Casimir bounds for Fe₄ as a sulfide-bridged chain

Sites 1, 4 are Fe³⁺ (s = 5/2); sites 2, 3 are Fe²⁺ (s = 2). H = Σ J Sᵢ·Sⱼ over 3 bonds (model values, cm⁻¹):
J = 200 on 1–2, 3–4
J = 150 on 2–3
Bound E₀, the lowest of its 900 energies, by splitting H into solvable pieces.

Bounds are rounded outwards (lower ones down, upper ones up). Gaps, the slack and its shares come from the printed numbers.

If H is a sum of pieces, E₀ is at least the sum of their lowest eigenvalues. S(A) sums the spins on the sites A, so S(A)² = Σ s(s+1) + 2Σ Sᵢ·Sⱼ. Two such spins of sizes a and b, coupled to c (written a ⊗ b → c), have S(A)·S(B) = [c(c+1) − a(a+1) − b(b+1)]/2. Images are under (1 4)(2 3).

Minimizing each bond, E₀ ≥ −2×200×2×(5/2 + 1) − 150×2×(2 + 1) = −3700. That would need S₂·S(1,3) = −7 − 6 = −13, below its minimum −11.

A star is a site with some of its neighbours. A linear program shares the couplings among stars:
  75 S₂·S(1,3) ≥ −75×2×(9/2 + 1) = −825; likewise S₃·S(2,4)
  125 S₁·S₂ ≥ −125×2×(5/2 + 1) = −875; likewise S₃·S₄
Pairs in several pieces get their full J: 125 + 75 = 200 on 1–2; 2×75 = 150 on 2–3 (and pairs equivalent by symmetry). So E₀ ≥ −2×825 − 2×875 = −3400.

Any state's mean energy bounds E₀ from above. A collinear state with 2, 4 down satisfies every bond and gives −2×1000 − 600 = −2600. In a coupled state Sᵢ acts as gᵢS(A) (projection theorem), with g = 1 at first. Joining A to B adds the energy K times the product S(A)·S(B), where K = Σ J gᵢgⱼ over the bonds between them:
  Align S(1,3) to 9/2: g = 4/9 for s = 2 and 5/9 for s = 5/2.
  Align S(2,4) to 9/2: g = 4/9 for s = 2 and 5/9 for s = 5/2.
  S(1,3) with S(2,4), 9/2 ⊗ 9/2 → 0: product (0 − 24.75 − 24.75)/2 = −24.75, K = 2×200×(4/9)×(5/9) + 150×(4/9)×(4/9) = 10400/81, energy −28600/9.
So E₀ ≤ −28600/9, with S = 0.

method | certified E₀ | relative gap to −3259.2
3 bonds | ≥ −3700.0 | 14%
+ 2 stars | ≥ −3400.0 | 4.3%
+ mixtures of S(A)², S(B)², S(A)·S(B) (<0.1 s) | ≥ −3400.0 | 4.3%
SDP, ⟨O†O⟩ ≥ 0 for O linear in the spins (4 moments, <0.1 s) | ≥ −3798.3 | 17%
SDP, O quadratic (17 moments, <0.1 s) | ≥ −3262.8 | 0.11%
collinear | ≤ −2600.0 | 20%
coupled | ≤ −3177.7 | 2.5%
diagonalization (blocks ≤ 20, <0.1 s) | −3259.3 to −3259.2 | 0

Uncertified ⟨Sᵢ·Sⱼ⟩, averaged over images, in the ground state (coupled state in brackets): −6.63 (−6.11) on 1–2, −4.04 (−4.89) on 2–3. The last split's slack, −3259.2 + 3400 = 140.8, divides among its pieces by how far their means in that state (from unrounded correlations) exceed their minima:
piece | mean | minimum | share with images
125 S₁·S₂ | −829 | −875 | 65%
75 S₂·S(1,3) | −800.5 | −825 | 35%

Diagonalization finds S = 0 for the ground state. It puts other total spins, led by 1, above −3188.5, so at least 70.7 cm⁻¹ higher.